Local energies for the Bose–Hubbard model on a Möbius ladder of four rungs

The bonds ⟨ij⟩ are 1–2, 1–5, 1–8, 2–3, 2–6, 3–4, 3–7, 4–5, 4–8, 5–6, 6–7, 7–8. N bosons have H = −Σ t(bᵢ†bⱼ + bⱼ†bᵢ) + Σ U nᵢ(nᵢ − 1)/2. Enclose the lowest eigenvalue E₀ for
  (a) N = 2; t = 1; U = 6
  (b) N = 2; t = 3; U = 8
  (c) N = 2; t = 1; U = −2

Bounds are rounded outwards (lower ones down, upper ones up). Percentages come from the rounded numbers as printed.

(a) Use the symmetric wavefunction ψ of the N positions, labelled by the sites' occupations. A hop from a site with n bosons then carries a factor n. No off-diagonal element is positive, so by Perron–Frobenius some ground state is nonnegative and has every symmetry. Up to the site permutations (1 2 3 4 5 6 7 8) and (1 3)(4 8)(5 7), the amplitudes (with their weights) are ψ₁ on 20000000 (8), ψ₂ on 11000000 (16), ψ₃ on 10100000 (16), ψ₄ on 10010000 (16), ψ₅ on 10001000 (8). The weight w counts the configurations that share an amplitude, times N!/Π nᵢ!. H is symmetric for the squared norm Σ wψ², and ⟨H⟩ = Σ wψ(Hψ)/Σ wψ². On the amplitudes, H acts as
  (Hψ)₁ = 6ψ₁ − 4ψ₂ − 2ψ₅
  (Hψ)₂ = −2ψ₁ − 2ψ₃ − 2ψ₄
  (Hψ)₃ = −2ψ₂ − 2ψ₃ − 2ψ₄
  (Hψ)₄ = −2ψ₂ − 2ψ₃ − 2ψ₅
  (Hψ)₅ = −2ψ₁ − 4ψ₄
The row sums are 0, −6, −6, −6, −6, so E₀ ≥ −6 (Gershgorin).

For any positive ψ, the lowest level is a weighted average of the entry-by-entry ratios Hψ/ψ, as the overlap of ψ with that nonnegative ground state shows. So the least ratio is a lower bound (Barta), while ⟨H⟩ is an upper bound. ψ = (9, 17, 20, 19, 17) gives Hψ = (−48, −96, −112, −108, −94), with ratios of about −5.33, −5.65, −5.6, −5.68, −5.53. The least gives E₀ ≥ −108/19 ≥ −5.6843, and ⟨H⟩ = (−3456 − 26112 − 35840 − 32832 − 12784)/(648 + 4624 + 6400 + 5776 + 2312) = −6939/1235 ≤ −5.6186.

ψ = (33, 64, 75, 72, 63) gives Hψ = (−184, −360, −422, −404, −354), with ratios of about −5.58, −5.625, −5.63, −5.61, −5.62. The least gives E₀ ≥ −422/75 ≥ −5.6267, and ⟨H⟩ = (−48576 − 368640 − 506400 − 465408 − 178416)/(8712 + 65536 + 90000 + 82944 + 31752) ≤ −5.6191.

Hence −5.6267 ≤ E₀ ≤ −5.6191, a gap of 0.14% of the trial energy's depth below the best unsymmetrized configuration (at 0). Numerically (uncertified) E₀ ≈ −5.61921, so the lower bound has 99% of the slack.

(b) Now
  (Hψ)₁ = 8ψ₁ − 12ψ₂ − 6ψ₅
  (Hψ)₂ = −6ψ₁ − 6ψ₃ − 6ψ₄
  (Hψ)₃ = −6ψ₂ − 6ψ₃ − 6ψ₄
  (Hψ)₄ = −6ψ₂ − 6ψ₃ − 6ψ₅
  (Hψ)₅ = −6ψ₁ − 12ψ₄
The row sums are −10, −18, −18, −18, −18, so E₀ ≥ −18.

ψ = (8, 11, 12, 12, 11) gives Hψ = (−134, −192, −210, −204, −192), with ratios of about −16.75, −17.45, −17.5, −17, −17.45. The least gives E₀ ≥ −35/2 = −17.5, and ⟨H⟩ = (−8576 − 33792 − 40320 − 39168 − 16896)/(512 + 1936 + 2304 + 2304 + 968) ≤ −17.2921.

ψ = (51, 72, 79, 77, 71) gives Hψ = (−882, −1242, −1368, −1332, −1230), with ratios of about −17.29, −17.25, −17.32, −17.30, −17.32. The least gives E₀ ≥ −1230/71 ≥ −17.3240, and ⟨H⟩ = (−359856 − 1430784 − 1729152 − 1641024 − 698640)/(20808 + 82944 + 99856 + 94864 + 40328) ≤ −17.2947.

Hence −17.3240 ≤ E₀ ≤ −17.2947, a gap of 0.17% of the trial energy's depth below the best unsymmetrized configuration (at 0). Numerically E₀ ≈ −17.2948, so the lower bound has over 99% of the slack.

(c) Now
  (Hψ)₁ = −2ψ₁ − 4ψ₂ − 2ψ₅
  (Hψ)₂ = −2ψ₁ − 2ψ₃ − 2ψ₄
  (Hψ)₃ = −2ψ₂ − 2ψ₃ − 2ψ₄
  (Hψ)₄ = −2ψ₂ − 2ψ₃ − 2ψ₅
  (Hψ)₅ = −2ψ₁ − 4ψ₄
The row sums are −8, −6, −6, −6, −6, so E₀ ≥ −8.

ψ = (4, 3, 3, 3, 3) gives Hψ = (−26, −20, −18, −18, −20), with ratios of about −6.5, −6.67, −6, −6, −6.67. The least gives E₀ ≥ −20/3 ≥ −6.6667, and ⟨H⟩ = (−832 − 960 − 864 − 864 − 480)/(128 + 144 + 144 + 144 + 72) = −500/79 ≤ −6.3291.

ψ = (15, 11, 10, 10, 11) gives Hψ = (−96, −70, −62, −64, −70), with ratios of about −6.4, −6.36, −6.2, −6.4, −6.36. The least gives E₀ ≥ −32/5 = −6.4, and ⟨H⟩ = (−11520 − 12320 − 9920 − 10240 − 6160)/(1800 + 1936 + 1600 + 1600 + 968) = −165/26 ≤ −6.3461.

ψ = (79, 57, 50, 52, 58) gives Hψ = (−502, −362, −318, −330, −366), with ratios of about −6.35, −6.35, −6.36, −6.35, −6.31. The least gives E₀ ≥ −6.36, and ⟨H⟩ = (−317264 − 330144 − 254400 − 274560 − 169824)/(49928 + 51984 + 40000 + 43264 + 26912) ≤ −6.3473.

Hence −6.36 ≤ E₀ ≤ −6.3473, a gap of 0.29% of the trial energy's depth below the best unsymmetrized configuration (at −2). Numerically E₀ ≈ −6.3474, so the lower bound has over 99% of the slack.